Ground-state phase diagram of the hard-core lattice gas on the stuffed kagome lattice

The infinite stuffed kagome lattice consists of the integer points (x, y), of type A where x and y are both even and B elsewhere, with metric R² = x² + xy + y². Each site has an occupation n = 0 or 1, and H = Σ V nᵢnⱼ − Σ μ nᵢ, counting each pair once, with couplings labelled by symmetry class. No two particles may form a pair of class 1, 1′, 2 or 2′.

class | R² | example | pairs per site
1 | 1 | (0,0) to (1,0), A–B | 3/2
1′ | 1 | (1,0) to (0,1), B–B | 3/2
2 | 3 | (0,0) to (1,1), A–B | 3/2
2′ | 3 | (−1,0) to (0,1), B–B | 3/2
3 | 4 | (0,1) to (2,1), B–B, ends share no class-1 neighbours | 3/2
3″ | 4 | (−1,0) to (1,0), B–B, ends share 1 class-1 neighbour | 3/4

Bound the ground-state energy per site, E₀, for all real V₃, V₃″, μ_A and μ_B.

With spatial averages θ = ⟨n⟩ and P = ⟨nᵢnⱼ⟩, the energy per site is E = −(1/4)μ_A θ_A − (3/4)μ_B θ_B + (3/2)V₃P₃ + (3/4)V₃″P₃″. An inequality that holds in every state of a small cluster can be averaged over all the cluster's symmetry images. That makes it a linear constraint on these moments in any configuration, periodic or not. Below, a, b, c, … are the values on a cluster's sites, in order, and brackets give the classes of their pairs.

On the pair a (−1,0), b (1,0) [types BB; in class 3″], L₁ = ⟨a(1−b)⟩ = θ_B − P₃″ ≥ 0.
On the equilateral triangle a (1,0), b (3,0), c (1,2) [types BBB; ac, bc in class 3; ab in 3″], the integer N = a+b−c has ⟨N⟩ = θ_B and ⟨N²⟩ = 3θ_B − 4P₃ + 2P₃″, so N(N−1) ≥ 0 gives L₂ = θ_B − 2P₃ + P₃″ ≥ 0.
On the centred hexagon a (0,−1), b (1,−1), c (−1,0), d (0,0), e (1,0), f (−1,1), g (0,1) [types BBBABBB; ab, ac, ad, ae, af, bc, bd, be, bg, cd, cf, cg, de, df, dg, ef, eg, fg excluded; ag, bf, ce in 3″], N = a+b+c+d+e+f+g has ⟨N⟩ = θ_A + 6θ_B and ⟨N²⟩ = θ_A + 6θ_B + 6P₃″, so (N−1)(N−2) ≥ 0 gives L₃ = 1 − θ_A − 6θ_B + 3P₃″ ≥ 0.
On a (0,−1), b (1,−1), c (2,−1), d (−1,0), e (0,0), f (1,0), g (−1,1), k (0,1), l (1,1) [types BBBBABBBB], add these lines, whose means follow the arrows:
  −e → −θ_A
  d − (a + b + c + f + g + k + l) → −6θ_B
  ac + bl + ck + gl → 4P₃
  ak + bg − df → P₃″
  al + cg − (cd + dl) → 0, in a further class 4′, with R² = 7
Over 23 allowed states the least sum is −1, so L₄ = 1 − θ_A − 6θ_B + 4P₃ + P₃″ ≥ 0.
On a (0,−1), b (1,−1), c (2,−1), d (−1,0), e (1,0), f (2,0), g (−1,1), k (0,1), l (1,1), m (2,1), o (−1,2), p (0,2), r (1,2) [types BBBBBABBBBBAB], add:
  −2(f + p) → −4θ_A
  3(a + d) − 2(b + c + g + m + o + r) − 4(e + k + l) → −18θ_B
  2(bl + ck + eo + er + gl + km) → 12P₃
  −3(ak + de) → −6P₃″
  2(bm + bo + cg + cr + gr + mo) − 3(al + ao + cd + dl) → 0, in class 4′
Over 90 allowed states the least sum is −4, so L₅ = 2 − 2θ_A − 9θ_B + 6P₃ − 3P₃″ ≥ 0.

These, with the obvious θ_A ≥ 0, P₃ ≥ 0 and P₃″ ≥ 0, enclose a polytope with 8 vertices. As E is linear, its least value at a vertex bounds E₀ from below.

vertex | k with Lₖ = 0 | θ_A | θ_B | P₃ | P₃″ | E
I | 1, 2, 3, 4, 5 | 1 | 0 | 0 | 0 | −μ_A/4
II | 1, 2, 3, 5 | 0 | 1/3 | 1/3 | 1/3 | (2V₃ + V₃″ − μ_B)/4
III | 1, 2 | 0 | 0 | 0 | 0 | 0
IV | 2, 3 | 0 | 1/6 | 1/12 | 0 | (V₃ − μ_B)/8
V | 1, 5 | 0 | 1/6 | 0 | 1/6 | (V₃″ − μ_B)/8
VI | 3, 4, 5 | 0 | 2/9 | 1/18 | 1/9 | (V₃ + V₃″ − 2μ_B)/12
VII | 3, 4 | 0 | 1/6 | 0 | 0 | −μ_B/8
VIII | 4, 5 | 0 | 5/27 | 0 | 1/9 | (3V₃″ − 5μ_B)/36

Periodic structures realize these:
I: particles on type A and vacancies on type B.
II: particles only at (0,1), with periods (2,0), (0,2) (4-site cell).
III: the empty lattice.
IV: particles only at (0,1), with periods (2,0), (−2,4) (8-site cell).
V: particles only at (1,0), with periods (2,0), (−2,4) (8-site cell).
VI: particles only where 3x + y ≡ 1 mod 6 (12-site cell).
VII: particles only where 3x + y ≡ 1 mod 8 (16-site cell).
VIII: particles only at (−1,−1), (0,1), (3,1), (1,3), (3,4), with periods (6,0), (0,6) (36-site 3×3 cell).

As all 8 are realized, the bound is always exact. A realized vertex is a ground state wherever no adjacent vertex (in brackets) is lower, for example:
VI: 2μ_B ≥ V₃ + V₃″ + 3μ_A (I), 5V₃ + 2V₃″ ≥ μ_B (II), μ_B ≥ 2V₃ + 2V₃″ (VII), μ_B ≥ 3V₃ (VIII).
VII: μ_B ≥ 2μ_A (I), μ_B ≥ 0 (III), V₃ ≥ 0 (IV), 2V₃ + 2V₃″ ≥ μ_B (VI), 6V₃″ ≥ μ_B (VIII).
VIII: 5μ_B ≥ 3V₃″ + 9μ_A (I), 3V₃″ + μ_B ≥ 0 (V), 3V₃ ≥ μ_B (VI), μ_B ≥ 6V₃″ (VII).

The last table starts from the box in which each moment has its own range, and admits the Lₖ by cluster size. It counts the region's vertices and those that a structure realizes. The searches whose results were kept took 0.1 s, with candidate clusters and inequalities already listed.

inequalities | vertices | realized | relative volume
none | 16 | 2 | 1540
up to 2 sites | 12 | 2 | 769
up to 3 sites | 10 | 2 | 385
up to 7 sites | 6 | 5 | 1.48
up to 9 sites | 7 | 5 | 1.25
up to 13 sites | 8 | 8 | 1.00